The one-dimensional soft-Coulomb model of H₅⁺

Four electrons on a continuous line repel by w(r) = 1/√(r² + 0.5625), in atomic units. Fixed nuclei of charges 1, 1, 1, 1 and 1 at x = −5.5, −2.5, −0.5, 3.5 and 5.5 attract each with v(x) = −1/√((x + 5.5)² + 0.5625) − 1/√((x + 2.5)² + 0.5625) − 1/√((x + 0.5)² + 0.5625) − 1/√((x − 3.5)² + 0.5625) − 1/√((x − 5.5)² + 0.5625). E is the lowest singlet, and E′ the lowest triplet. Nuclear repulsion is not included.

Bounds, including those on v, orbital energies and Onsager's cost, are rounded outwards (lower ones down, upper ones up). Gaps and the percentage recovered come from the printed numbers.

Cutting the line at ±13 with Neumann conditions can only lower E, and v ≥ −0.431 outside. With one, two, three or four electrons out there, their repulsion dropped and the rest bounded as below, the energy is at least −5.235 − 0.431 = −5.666, −3.920 − 2 × 0.431 = −4.782, −2.127 − 3 × 0.431 = −3.420 or −4 × 0.431 = −1.724. So a lower bound for |x| < 13 holds on the whole line, up to −5.666.

At the nuclei, v(−5.5) = −4/3 − 1/√9.5625 − 1/√25.5625 − 1/√81.5625 − 1/√121.5625 = −2.056, v(−2.5) = −1/√9.5625 − 4/3 − 1/√4.5625 − 1/√36.5625 − 1/√64.5625 = −2.415, v(−0.5) = −1/√25.5625 − 1/√4.5625 − 4/3 − 1/√16.5625 − 1/√36.5625 = −2.410, v(3.5) = −1/√81.5625 − 1/√36.5625 − 1/√16.5625 − 4/3 − 1/√4.5625 = −2.323 and v(5.5) = −1/√121.5625 − 1/√64.5625 − 1/√36.5625 − 1/√4.5625 − 4/3 = −2.182. Inside the cuts, orbitals 1 to 6 have energies of at least −2.127, −1.975, −1.753, −1.559, −1.465, −1.127. Dropping w gives E ≥ −2 × 2.127 − 2 × 1.975 = −8.204.

Onsager: w is positive definite, so the four electrons with countercharges 0.6, 0.8, 0.7, 0.8 and 0.7 at −5.5, −2.5, −0.5, 3.5 and 5.5 have energy ≥ 0, self-terms included. In place of their repulsion, v becomes −0.4/√((x + 5.5)² + 0.5625) − 0.2/√((x + 2.5)² + 0.5625) − 0.3/√((x + 0.5)² + 0.5625) − 0.2/√((x − 3.5)² + 0.5625) − 0.3/√((x − 5.5)² + 0.5625), at a cost of ½(4 + 0.6² + 0.8² + 0.7² + 0.8² + 0.7²)w(0) + 1.12w(2) + 0.48w(3) + 0.56w(4) + 0.42w(5) + 1.13w(6) + 0.56w(8) + 0.48w(9) + 0.42w(11) ≤ 5.662. The new levels inside the cuts give E ≥ −2 × 0.542 − 2 × 0.464 − 5.662 = −7.674, recovering 26% of w's effect (about 2.04).

A preliminary trial state gives E ≤ −6.15. Bazley's inequality w ≥ P[P(w + c)⁻¹P]⁻¹P − c holds for any projection P and shift c > 0. If P keeps the orbital products with energy under the cutoff −6.15 + 6c, all others stay at or above −6.15, and a finite matrix gives the bound. Projected singly, the pairs in the orbitals (1,1,2,2), even or odd under exchange, would trade means for harmonic means:
pair | number | ⟨w⟩ | 1/⟨1/(w + 0.02)⟩ − 0.02
(1,1) even | 1 | 0.789 | 0.628
(1,2) odd | 3 | 0.201 − 0.010 ≈ 0.191 | 0.176
(1,2) even | 1 | 0.201 + 0.010 ≈ 0.211 | 0.180
(2,2) even | 1 | 0.802 | 0.621
First order is about −8.204 + 0.789 + 3 × 0.191 + 0.211 + 0.802 ≈ −5.829. The cutoff −6.03 keeps 191 singlets and gives −6.177. The best trial state's main configurations in the first eight orbitals have these uncertified weights.
orbitals | energy | in that matrix's lowest state | in the best trial state
(1,1,2,2) | −2 × 2.127 − 2 × 1.975 = −8.204 | 0.3665 | 0.3451
(1,2,2,3) | −2.127 − 2 × 1.975 − 1.753 = −7.830 | 0.2311 | 0.2266
(1,2,2,4) | −2.127 − 2 × 1.975 − 1.559 = −7.636 | 0.1468 | 0.1477
(1,2,2,5) | −2.127 − 2 × 1.975 − 1.465 = −7.542 | 0.0656 | 0.0661
(1,1,2,4) | −2 × 2.127 − 1.975 − 1.559 = −7.788 | 0.0448 | 0.0442
(1,1,2,3) | −2 × 2.127 − 1.975 − 1.753 = −7.982 | 0.0206 | 0.0224
(1,1,2,6) | −2 × 2.127 − 1.975 − 1.127 = −7.356 | 0.0158 | 0.0174
all others | – | 0.1088 | 0.1305

Rayleigh–Ritz with walls at ±13 gives upper bounds, and gaps are relative to w's effect, 2.04.
c | cutoff | Neumann states | lower | upper | gap | time
0.02 | −6.03 | 191 | −6.177 | −6.157 | 0.98% | 0.098 s
0.15 | −5.25 | 545 | −6.1689 | −6.1613 | 0.37% | 0.28 s
0.3 | −4.35 | 1388 | −6.1660 | −6.1623 | 0.18% | 1.4 s
So −6.1660 ≤ E ≤ −6.1623. The trial state has ⟨Σw⟩ ≈ 1.63 and largest natural occupations 1.869, 1.683, 0.296, 0.114, with 0.679, 0.774, 0.649, 1.003 and 0.895 electrons nearest to x = −5.5, −2.5, −0.5, 3.5 and 5.5.

The same method encloses the other state.
state | bound without w (inside the cuts) | main orbitals and weight | lower | upper | minus E
lowest triplet | −7.982 | (1,2,2,3), 42% | −6.1244 | −6.1188 | [0.0379, 0.0472]

Moving the five nuclei gives:
spacings | nuclear repulsion | that plus E | E′ − E (≥ 0 by Lieb–Mattis)
2, 1, 3, 1 | 3.7116 | [−3.9234, −3.9145] | [0.1911, 0.2130]
2.5, 1.5, 3.5, 1.5 | 2.8926 | [−3.9170, −3.9075] | [0.0871, 0.1096]
3, 2, 4, 2 | 2.35985 | [−3.8062, −3.8024] | [0.0379, 0.0472]
3.5, 2.5, 4.5, 2.5 | 1.9910 | [−3.6920, −3.6863] | [0.0118, 0.0233]
4.5, 3.5, 5.5, 3.5 | 1.5166 | [−3.5299, −3.5274] | [0, 0.0053]